Which importance score picks the best cubic operators

Example 1: triplet oxyallyl with its O–C2 bond stretched to 2.05 Å, in STO-3G

Triplet oxyallyl (C₃H₄O, SMILES O=C([CH2])[CH2], with its heavy atoms numbered from the left), with its O–C2 bond stretched from 1.25 to 2.05 Å. Its nuclei are fixed at these points, in Å:
O 0 0 1.927
C2 0 0 −0.123
C3 0 −1.234 −0.851
C4 0 1.234 −0.851
H5 0 −2.161 −0.308
H6 0 −1.253 −1.925
H7 0 2.161 −0.308
H8 0 1.253 −1.925
We keep 22 electrons in 20 localized ROHF/STO-3G orbitals of the triplet, and freeze 8 core electrons. Filled in Hartree–Fock: 1 = s(O), 2 = py(O), 3 = σ(O–C2), 4 = σ(C2–C3), 5 = πx(C3–C2–C4), 6 = σ(C2–C4), 7 = σ(C3–H5), 8 = σ(C3–H6), 9 = σ(C4–H7), 10 = σ(C4–H8). Half filled: 11 = px(O), 12 = px(C3) − px(C4). Empty: 13 = σ*(O–C2), 14 = σ*(C2–C3), 15 = πx*(C3–C2–C4), 16 = σ*(C2–C4), 17 = σ*(C3–H5), 18 = σ*(C3–H6), 19 = σ*(C4–H7), 20 = σ*(C4–H8).

H is the Hamiltonian in these orbitals, defined by its integrals rounded to doubles, and E₀ is its lowest triplet energy, in this finite basis and not the continuum. Energies are in millihartree, measured from the Hartree–Fock energy, rounded to −188.08736 hartree. Hartree–Fock means the solution that our iterations reach, which need not be the lowest. Bounds are proved, rounding errors included, and other numbers are only computed. The bounds are rounded outwards, and the windows between them come from the printed numbers. A solve can stop short of its optimum, usually by under 0.1 millihartree, so two solves of the same program can differ slightly.

A lower bound L comes from a semidefinite program that writes H − L as a sum of squares, plus terms that vanish at this electron number and spin. The P, Q and G conditions supply the squares O†O in which O is a sum of terms a_p a_q (P), of terms a†_p a†_q (Q), or of terms a†_p a_q and a constant (G). The T2′ condition supplies (C + u)†(C + u) + (C + v)(C + v)†, whose three-body parts cancel. Here C is a sum of cubic terms a†_p a_q a_r, and u and v are sums of single annihilators. We take the state with S_z = S, and use the terms of T2′ that change S_z by ½. The dual program minimizes the energy over one- and two-electron density matrices that give the vanishing terms a zero mean and no allowed square a negative one. No real state need have these relaxed density matrices. A square's mean is a quadratic form in its coefficients, so each condition says that this form's matrix has no negative eigenvalue. To write it, we normal-order the terms with respect to Hartree–Fock, and count distinct products of spin-orbital operators as orthonormal.

An upper bound comes from a trial state, for which we try two or more choices of orbitals and starting point, suggested by a rough solve with T2′, and keep the most promising. Apart from the bound, we compute the state's second-order perturbation correction, from a random sample of its terms if there are too many to sum.

A selected-CI trial state of about 1 million determinants in localized orbitals gives E₀ ≤ −331.4, and second-order perturbation theory would lower its energy by 0.49. P, Q and G give E₀ ≥ −429.0, so the window between the bounds is 97.6 wide.

The whole T2′ matrix has rows for 20³ = 8000 index triples pqr. It gives E₀ ≥ −336.5, a window of 5.1. We now start from no triples, and add them in batches. In each round every score below proposes the remaining triples that it ranks highest, we solve with each proposal, and we keep the one that gains most. The batches' sizes are drawn at random, first as 2% to 4% of all triples and then as 45% to 90% of those that we have, and rounded to one figure. We stop once we have 97% of the whole matrix's gain, or when the next batch, before rounding, would take us past 70% of its triples. The triples pqr and prq go together, with the larger of their scores. We work out the scores with energies in hartree, and add 10⁻⁷ d_p d_q d_r to break ties. Here d_p is how far the trial state's occupation of p lies from Hartree–Fock's, plus 1 if p is half filled, and Γ_ps,qr = Σ_στ ⟨a†_pσ a†_sτ a_rτ a_qσ⟩ is the two-electron density matrix.
- least change: the least of d_p, d_q and d_r.
- integrals: the sum of (pq|sr)² over s ≠ r.
- amplitudes: the sum over s of the squared first-order amplitude (pq|sr)/(|f_p − f_q| + |f_s − f_r|), with f the diagonal of the spin-averaged Fock matrix, when q and r are occupied and p and s empty or the reverse.
- relaxed Γ: the sum of Γ_ps,qr² over s in the present relaxed density matrices, for p and s different from q and r.
- eigenvectors: the squared coefficient of the triple in the ten lowest eigenvectors of the whole T2′ matrix at the present relaxed density matrices, each weighted by the size of its eigenvalue, and averaged over pqr and prq.
- weighted eigenvectors: the triple's diagonal element in the whole T2′ matrix at the present relaxed density matrices, times its squared coefficient in the ten lowest eigenvectors, each weighted by the size of its eigenvalue, and averaged over pqr and prq.
- random: a random number.

In order of the orbitals, d = 0.009, 0.001, 0.301, 0.025, 0.149, 0.025, 0.022, 0.024, 0.022, 0.024, 1.001, 1.000, 0.307, 0.026, 0.149, 0.026, 0.023, 0.024, 0.023, 0.024.

Before trying a change, we find the lowest and the fifth-lowest eigenvalue of the enlarged T2′ matrix at the present relaxed density matrices, in thousandths. A negative eigenvalue is a violation, and any above −0.05 is shown as 0. For each proposal we also give its two highest triples, and its commonest patterns. A pattern such as e†ff says that p is an empty valence orbital and q and r are filled, and h is half filled.

Round 1, with a batch of at most 200 triples.
score | highest triples | patterns | lowest eigenvalue | fifth
least change | (11,11,11) (11,12,11) | f†fh 8.0%, f†he 8.0%, h†fh 8.0% | −31.8 | −22.3
integrals | (1,13,1) (1,3,1) | f†fe 17%, e†fe 17%, e†ee 17% | −24.3 | −8.2
amplitudes | (13,3,3) (3,13,13) | f†ee 36%, e†ff 32%, e†fh 15% | −8.2 | −5.7
relaxed Γ | (3,13,13) (13,3,3) | e†ff 42%, f†ee 33% | −16.9 | −10.7
eigenvectors | (3,13,13) (13,3,3) | f†ff 13%, f†fh 11%, e†he 11% | −51.6 | −29.7
weighted eigenvectors | (3,13,13) (13,3,3) | f†ee 23%, e†ff 12% | −54.6 | −32.3
random | (11,12,8) (12,12,11) | f†fe 20%, e†fe 16%, f†ff 15% | −26.4 | 0
Gains (here and below, from the unrounded bounds), largest first: relaxed Γ 7.9, weighted eigenvectors 7.4, eigenvectors 5.1, amplitudes 3.0, integrals 2.3, least change 1.6, random 0.41.
The best proposal makes 200 triples and gives E₀ ≥ −421.2, a window of 89.8.

Round 2, with a batch of at most 100 triples.
score | highest triples | patterns | lowest eigenvalue | fifth
least change | (11,11,11) (11,12,11) | f†fh 16%, h†fh 16% | −26.1 | −14.3
integrals | (1,13,1) (1,3,1) | f†fe 22%, e†fe 22%, f†ff 14% | −28.0 | −13.8
amplitudes | (15,12,12) (12,15,15) | f†ee 33%, e†ff 23%, h†ee 18% | −7.1 | −5.2
relaxed Γ | (14,6,4) (16,6,4) | e†ff 36%, f†ee 31%, e†fh 10% | −8.6 | −7.9
eigenvectors | (13,13,12) (15,15,12) | f†fh 14%, f†fe 14%, h†fe 10% | −48.4 | −25.6
weighted eigenvectors | (12,12,5) (12,15,12) | f†fh 14%, f†fe 12%, e†fh 12% | −50.0 | −24.7
random | (10,17,5) (17,16,4) | e†fe 22%, f†fe 16%, f†ff 15% | −4.4 | −1.8
Gains, largest first: integrals 11.6, relaxed Γ 8.9, weighted eigenvectors 7.5, eigenvectors 7.1, amplitudes 6.6, least change 3.8, random 0.72.
The best proposal makes 300 triples and gives E₀ ≥ −409.6, a window of 78.2.

Round 3, with a batch of at most 200 triples.
score | highest triples | patterns | lowest eigenvalue | fifth
least change | (11,11,11) (11,12,11) | e†he 12%, h†he 10% | −40.3 | −18.5
integrals | (16,16,12) (9,9,5) | f†fe 25%, f†ff 22%, e†ee 22% | −36.2 | −11.8
amplitudes | (12,15,15) (13,11,11) | f†ee 41%, e†ff 25%, e†fh 21% | −9.8 | −8.2
relaxed Γ | (13,5,5) (12,15,13) | f†ee 32%, e†ff 32% | −18.8 | −10.8
eigenvectors | (3,5,3) (12,12,12) | e†fe 17%, f†ff 16%, f†fh 12% | −43.4 | −18.8
weighted eigenvectors | (13,13,13) (3,5,3) | e†ff 17%, e†fe 10% | −47.7 | −22.1
random | (1,6,2) (19,6,2) | f†ff 20%, f†fe 16%, e†fe 14% | −6.1 | −4.3
Gains, largest first: relaxed Γ 17.9, amplitudes 13.8, weighted eigenvectors 12.0, eigenvectors 10.6, integrals 9.4, least change 7.1, random 3.7.
The best proposal makes 499 triples and gives E₀ ≥ −391.7, a window of 60.3.

Round 4, with a batch of at most 300 triples.
score | highest triples | patterns | lowest eigenvalue | fifth
least change | (11,11,11) (11,12,11) | e†he 14%, h†fe 10% | −42.5 | −20.5
integrals | (16,16,12) (9,9,5) | f†fe 22%, e†ee 21%, f†ff 20% | −36.6 | −17.5
amplitudes | (12,15,15) (13,1,1) | f†ee 36%, e†ff 33%, e†fh 21% | −11.0 | −7.0
relaxed Γ | (5,13,12) (9,20,13) | f†ee 30%, e†ff 27% | −10.7 | −8.6
eigenvectors | (3,5,3) (3,15,3) | f†fe 19%, e†fe 15%, f†ff 13% | −48.3 | −24.0
weighted eigenvectors | (3,5,3) (13,13,5) | f†fe 10%, e†fh 10%, e†fe 10% | −51.3 | −21.9
random | (4,11,10) (17,16,8) | f†fe 24%, e†fe 17%, f†ff 14% | −5.6 | −4.2
Gains, largest first: integrals 17.7, weighted eigenvectors 17.2, eigenvectors 16.2, relaxed Γ 12.2, least change 9.3, amplitudes 7.0, random 3.2.
The best proposal makes 799 triples and gives E₀ ≥ −374.1, a window of 42.7.

Round 5, with a batch of at most 400 triples.
score | highest triples | patterns | lowest eigenvalue | fifth
least change | (11,11,11) (11,12,11) | e†he 14%, e†ee 10%, e†fe 10% | −15.5 | −11.7
integrals | (10,20,12) (20,12,10) | f†fe 25%, e†fe 20%, f†ff 17% | −14.7 | −11.0
amplitudes | (20,12,10) (9,19,15) | f†ee 41%, e†ff 34%, e†fh 18% | −8.4 | −5.3
relaxed Γ | (5,13,12) (20,3,3) | f†ee 32%, e†ff 32% | −10.7 | −8.4
eigenvectors | (12,12,12) (13,15,5) | e†fe 18%, f†fe 16%, f†fh 13% | −24.7 | −18.2
weighted eigenvectors | (12,12,12) (2,5,2) | f†fh 12%, e†fe 11%, f†fe 10% | −26.3 | −17.8
random | (2,20,7) (19,17,11) | f†fe 22%, e†fe 18%, f†ff 12% | −4.3 | −3.3
Gains, largest first: integrals 14.8, relaxed Γ 13.8, weighted eigenvectors 13.1, eigenvectors 11.7, amplitudes 8.8, least change 8.1, random 4.5.
The best proposal makes 1198 triples and gives E₀ ≥ −359.3, a window of 27.9.

Round 6, with a batch of at most 700 triples.
score | highest triples | patterns | lowest eigenvalue | fifth
least change | (11,12,11) (12,11,11) | e†he 12%, e†fe 11% | −16.7 | −11.4
integrals | (11,11,10) (11,11,8) | f†fe 24%, e†fe 23%, f†ff 15% | −13.7 | −10.7
amplitudes | (18,12,12) (20,12,12) | f†ee 38%, e†ff 36%, e†fh 18% | −7.5 | −5.3
relaxed Γ | (5,13,12) (18,3,3) | f†ee 34%, e†ff 29% | −13.6 | −10.5
eigenvectors | (13,15,5) (11,13,3) | f†fe 17%, e†fe 17%, f†fh 14% | −17.9 | −15.1
weighted eigenvectors | (12,12,12) (11,3,3) | f†fe 12%, f†fh 10%, e†ff 10% | −19.9 | −15.7
random | (4,9,3) (6,9,3) | f†fe 19%, e†fe 18%, f†ff 13% | −5.0 | −3.4
Gains, largest first: relaxed Γ 12.1, integrals 11.8, weighted eigenvectors 10.3, amplitudes 9.2, eigenvectors 8.2, least change 6.2, random 3.6.
The best proposal makes 1897 triples and gives E₀ ≥ −347.2, a window of 15.8.

Round 7, with a batch of at most 1000 triples.
score | highest triples | patterns | lowest eigenvalue | fifth
least change | (11,12,11) (12,11,11) | e†fe 19%, e†ee 15%, e†he 12% | −6.4 | −4.8
integrals | (11,11,10) (11,11,8) | f†fe 25%, e†fe 23%, f†ff 15% | −7.9 | −7.1
amplitudes | (18,12,12) (20,12,12) | e†ff 40%, f†ee 27%, e†fh 20% | −8.0 | −3.7
relaxed Γ | (2,15,11) (15,5,2) | e†ff 22%, f†fe 19%, f†ee 14% | −11.4 | −5.9
eigenvectors | (5,11,2) (16,11,2) | e†fe 24%, f†fe 21%, f†ff 19% | −13.2 | −10.0
weighted eigenvectors | (5,11,2) (2,3,3) | f†ff 19%, f†fe 17%, e†fe 15% | −13.8 | −9.8
random | (5,11,7) (10,13,2) | f†fe 24%, e†fe 19%, f†ff 15% | −4.8 | −3.7
Gains, largest first: integrals 6.3, weighted eigenvectors 5.5, eigenvectors 5.4, relaxed Γ 4.5, least change 4.1, random 2.9, amplitudes 1.9.
The best proposal makes 2897 triples and gives E₀ ≥ −340.9, a window of 9.5.

Round 8, with a batch of at most 2000 triples.
score | highest triples | patterns | lowest eigenvalue | fifth
least change | (11,12,11) (12,11,11) | e†fe 20%, e†ee 14%, f†fe 13% | −4.3 | −2.9
integrals | (19,15,10) (15,17,8) | f†fe 24%, e†fe 21%, f†ff 13% | −6.1 | −3.1
amplitudes | (12,20,19) (12,18,17) | e†ff 21%, f†ee 14% | −7.6 | −3.4
relaxed Γ | (2,15,11) (2,11,5) | e†ff 19%, f†fe 18%, e†fe 12% | −11.3 | −5.0
eigenvectors | (5,11,2) (2,15,5) | e†fe 20%, f†fe 17%, f†ff 17% | −11.2 | −6.4
weighted eigenvectors | (13,11,2) (3,11,2) | e†fe 16%, f†fe 14%, f†ff 12% | −11.6 | −6.5
random | (16,2,1) (7,4,2) | f†fe 24%, e†fe 16%, f†ff 12% | −10.2 | −2.9
Gains, largest first: integrals 3.4, relaxed Γ 3.4, weighted eigenvectors 3.0, least change 2.3, amplitudes 2.3, eigenvectors 2.3, random 2.2.
The best proposal makes 4897 triples and gives E₀ ≥ −337.5, a window of 6.1.

So 61% of the triples gain 91.5 of the possible 92.5, or 99%.

Example 2: the radical cation of methylketene with its C3–O bond stretched to 1.30 Å, in the valence orbitals of 6-31G

The definitions and methods carry over from above, with every symbol now referring to this example.

C₃H₄O⁺, the radical cation of methylketene (SMILES CC=C=O, with its heavy atoms numbered from the left), with its C3–O bond stretched from 1.13 to 1.30 Å. Its nuclei are fixed at these points, in Å:
C1 −0.313 1.708 0
C2 0.54 0.533 0
C3 0.114 −0.742 0
O −0.273 −1.983 0
H5 −1.377 1.484 0
H6 −0.056 2.36 −0.851
H7 −0.056 2.36 0.851
H8 1.622 0.667 0
We keep 21 electrons in 20 localized ROHF/6-31G valence orbitals of the doublet, freeze 8 core electrons and leave out everything beyond the span of the intrinsic atomic orbitals (built on a minimal ANO-RCC basis). Filled in Hartree–Fock: 1 = σ(C1–C2), 2 = σ(C1–H5), 3 = σ(C1–H6), 4 = σ(C1–H7), 5 = σ(C2–C3), 6 = σ(C2–H8), 7 = σ(C3–O), 8 = πz(C3–O), 9 = π(C3–O), 10 = sp(O). Half filled: 11 = pz(C2) + pz(C3) − pz(O). Empty: 12 = σ*(C1–C2), 13 = σ*(C1–H5), 14 = σ*(C1–H6), 15 = σ*(C1–H7), 16 = πz*(C2–C3), 17 = σ*(C2–C3), 18 = σ*(C2–H8), 19 = π*(C3–O), 20 = σ*(C3–O).

H is the Hamiltonian in these orbitals, defined by its integrals rounded to doubles, and E₀ is its lowest doublet energy, in this finite basis and not the continuum. Energies are in millihartree, measured from the Hartree–Fock energy, rounded to −190.31778 hartree.

A selected-CI trial state of about 2 million determinants in localized orbitals gives E₀ ≤ −293.9, and second-order perturbation theory would lower its energy by 0.63. P, Q and G give E₀ ≥ −391.7, so the window between the bounds is 97.8 wide.

The whole T2′ matrix has rows for 20³ = 8000 index triples pqr. It gives E₀ ≥ −298.9, a window of 5.0. We now start from no triples, and add them in batches.
- median change: the median of d_p, d_q and d_r.
- occupied indices: how many of p, q and r are occupied in Hartree–Fock.
- occupied annihilators: how many of q and r are occupied in Hartree–Fock.
- exchange: the exchange integral (pq|qp) times d_r.

In order of the orbitals, d = 0.026, 0.023, 0.026, 0.026, 0.024, 0.027, 0.034, 0.079, 0.088, 0.008, 1.023, 0.023, 0.022, 0.023, 0.023, 0.064, 0.022, 0.023, 0.097, 0.041.

Round 1, with a batch of at most 200 triples.
score | highest triples | patterns | lowest eigenvalue | fifth
median change | (11,11,11) (11,19,11) | e†he 17%, f†he 10%, h†fh 10% | 0 | 0
occupied indices | (11,11,11) (9,11,11) | f†fh 57%, h†ff 28%, h†fh 10% | −0.3 | 0
occupied annihilators | (11,11,11) (19,11,11) | f†fh 32%, e†fh 32%, h†ff 16% | 0 | 0
exchange | (10,11,10) (7,11,7) | f†fh 18%, f†ff 17%, e†fe 13% | −5.7 | −2.9
amplitudes | (11,16,16) (16,11,11) | f†ee 42%, e†ff 35%, e†fh 15% | −7.8 | −3.8
relaxed Γ | (19,9,9) (9,19,19) | e†ff 38%, f†ee 33%, f†he 10% | −12.0 | −6.7
weighted eigenvectors | (19,9,9) (1,12,12) | f†ee 31%, e†ff 20%, f†he 14% | −19.5 | −10.1
Gains (here and below, from the unrounded bounds), largest first: relaxed Γ 4.7, weighted eigenvectors 4.4, amplitudes 1.9, exchange 0.48, median change 0.00, occupied indices 0.00, occupied annihilators 0.00.
The best proposal makes 200 triples and gives E₀ ≥ −387.0, a window of 93.1.

Round 2, with a batch of at most 100 triples.
score | highest triples | patterns | lowest eigenvalue | fifth
median change | (11,11,11) (11,19,11) | h†fh 20%, h†he 18%, h†fe 12% | −10.9 | −5.1
occupied indices | (11,11,11) (9,11,11) | f†fh 50%, h†fh 20%, h†ff 19% | −8.3 | −5.2
occupied annihilators | (11,11,11) (19,11,11) | f†fh 32%, h†fh 20%, e†fh 18% | −8.8 | −4.3
exchange | (10,11,10) (7,11,7) | f†fh 28%, e†he 18%, e†fh 14% | −13.1 | −6.9
amplitudes | (16,11,11) (16,11,9) | f†ee 42%, e†ff 29%, e†fh 16% | −7.4 | −4.8
relaxed Γ | (20,9,9) (9,20,20) | f†ee 40%, e†ff 39% | −11.4 | −6.1
weighted eigenvectors | (16,11,8) (11,11,8) | f†he 20%, f†ee 20%, h†ff 17% | −19.8 | −8.2
Gains, largest first: relaxed Γ 6.2, weighted eigenvectors 5.3, amplitudes 4.4, exchange 2.9, median change 2.8, occupied indices 2.2, occupied annihilators 2.2.
The best proposal makes 299 triples and gives E₀ ≥ −380.8, a window of 86.9.

Round 3, with a batch of at most 200 triples.
score | highest triples | patterns | lowest eigenvalue | fifth
median change | (11,11,11) (11,19,11) | e†he 17%, e†ee 12%, h†fh 10% | −13.6 | −9.9
occupied indices | (11,11,11) (9,11,11) | f†fh 60%, h†ff 24%, h†fh 10% | −9.7 | −5.6
occupied annihilators | (11,11,11) (19,11,11) | f†fh 34%, e†fh 33%, h†ff 13% | −11.7 | −6.4
exchange | (10,11,10) (7,11,7) | f†ff 18%, f†fh 18%, e†fe 15% | −16.6 | −11.9
amplitudes | (16,11,11) (16,11,9) | e†ff 36%, f†ee 34%, e†fh 17% | −11.4 | −7.2
relaxed Γ | (16,4,3) (16,11,9) | e†ff 41%, f†ee 35% | −11.3 | −9.3
weighted eigenvectors | (16,11,8) (8,19,19) | e†ff 21%, f†he 15%, f†ee 13% | −24.9 | −12.3
Gains, largest first: relaxed Γ 14.1, weighted eigenvectors 13.4, amplitudes 11.9, exchange 7.5, median change 7.4, occupied annihilators 4.7, occupied indices 4.1.
The best proposal makes 498 triples and gives E₀ ≥ −366.7, a window of 72.8.

Round 4, with a batch of at most 400 triples.
score | highest triples | patterns | lowest eigenvalue | fifth
median change | (11,11,11) (11,19,11) | e†fe 12% | −17.4 | −14.1
occupied indices | (11,11,11) (9,11,11) | f†fh 49%, f†ff 24%, h†ff 20% | −16.0 | −9.3
occupied annihilators | (11,11,11) (19,11,11) | f†fh 42%, e†fh 31%, h†ff 16% | −19.6 | −10.9
exchange | (10,11,10) (7,11,7) | f†ff 16%, f†fe 15%, e†he 14% | −23.0 | −17.1
amplitudes | (16,11,11) (18,11,6) | f†ee 44%, e†ff 34%, e†fh 15% | −10.0 | −7.2
relaxed Γ | (13,4,4) (13,3,3) | e†ff 38%, f†ee 34%, f†he 12% | −13.7 | −8.6
weighted eigenvectors | (8,19,19) (16,11,11) | e†ff 22%, f†he 14%, f†ee 12% | −28.4 | −18.6
Gains, largest first: weighted eigenvectors 19.3, exchange 16.2, relaxed Γ 13.6, median change 11.9, amplitudes 10.5, occupied annihilators 10.3, occupied indices 9.8.
The best proposal makes 898 triples and gives E₀ ≥ −347.4, a window of 53.5.

Round 5, with a batch of at most 600 triples.
score | highest triples | patterns | lowest eigenvalue | fifth
median change | (7,11,11) (11,11,7) | f†fe 19%, f†ff 15%, f†fh 11% | −9.6 | −7.1
occupied indices | (7,11,11) (11,11,7) | f†ff 58%, f†fh 32% | −10.0 | −6.7
occupied annihilators | (7,11,11) (11,11,7) | f†fh 32%, f†ff 25%, e†fh 17% | −7.9 | −6.4
exchange | (10,11,10) (5,11,5) | f†ff 22%, e†fe 19%, f†fe 17% | −13.0 | −11.5
amplitudes | (17,11,11) (2,16,13) | f†ee 48%, e†ff 37% | −7.7 | −6.1
relaxed Γ | (15,3,3) (3,15,15) | f†ee 45%, e†ff 40% | −10.0 | −7.1
weighted eigenvectors | (9,9,6) (15,3,3) | e†ff 22%, f†ee 21%, f†fe 10% | −18.6 | −14.8
Gains, largest first: weighted eigenvectors 21.5, exchange 19.7, relaxed Γ 12.2, amplitudes 11.1, median change 6.0, occupied annihilators 5.4, occupied indices 4.8.
The best proposal makes 1498 triples and gives E₀ ≥ −325.9, a window of 32.0.

Round 6, with a batch of at most 1000 triples.
score | highest triples | patterns | lowest eigenvalue | fifth
median change | (6,11,11) (3,11,11) | e†fe 22%, f†fe 19% | −6.6 | −5.0
occupied indices | (6,11,11) (3,11,11) | f†ff 78%, f†fh 18% | −8.7 | −6.4
occupied annihilators | (6,11,11) (3,11,11) | f†ff 46%, e†ff 24%, f†fh 18% | −5.3 | −4.1
exchange | (10,11,10) (5,11,5) | f†fe 27%, e†fe 21%, f†ff 14% | −12.0 | −10.6
amplitudes | (2,16,13) (11,16,13) | e†ff 46%, f†ee 43% | −2.2 | −2.0
relaxed Γ | (13,6,5) (8,16,7) | f†ee 34%, e†ff 32%, e†fe 13% | −5.4 | −4.4
weighted eigenvectors | (2,13,2) (20,20,13) | f†fe 23%, e†fe 21%, f†ff 14% | −14.3 | −12.1
Gains, largest first: exchange 16.2, weighted eigenvectors 15.4, relaxed Γ 8.3, occupied indices 6.3, median change 4.9, amplitudes 4.0, occupied annihilators 3.9.
The best proposal makes 2498 triples and gives E₀ ≥ −309.6, a window of 15.7.

Round 7, with a batch of at most 2000 triples.
score | highest triples | patterns | lowest eigenvalue | fifth
median change | (2,11,11) (13,11,11) | f†fe 26%, e†fe 20%, f†ff 16% | −4.7 | −3.9
occupied indices | (2,11,11) (11,9,7) | f†ff 39%, f†fe 32% | −3.6 | −3.2
occupied annihilators | (2,11,11) (13,11,11) | f†ff 39%, e†ff 23% | −4.0 | −3.4
exchange | (13,17,2) (11,19,10) | f†fe 25%, e†fe 24%, f†ff 12% | −4.1 | −3.6
amplitudes | (11,16,13) (11,12,12) | e†ff 23%, f†ee 22%, e†fe 12% | −4.2 | −3.3
relaxed Γ | (9,20,18) (9,19,14) | e†ff 22%, f†ee 20%, e†fe 20% | −4.7 | −4.1
weighted eigenvectors | (16,19,19) (20,16,8) | e†fe 25%, f†fe 23%, f†ff 16% | −6.0 | −5.3
Gains, largest first: relaxed Γ 8.8, weighted eigenvectors 8.5, exchange 5.8, amplitudes 5.2, occupied annihilators 5.1, median change 4.7, occupied indices 4.1.
The best proposal makes 4498 triples and gives E₀ ≥ −300.9, a window of 7.0.

So 56% of the triples gain 90.8 of the possible 92.8, or 98%.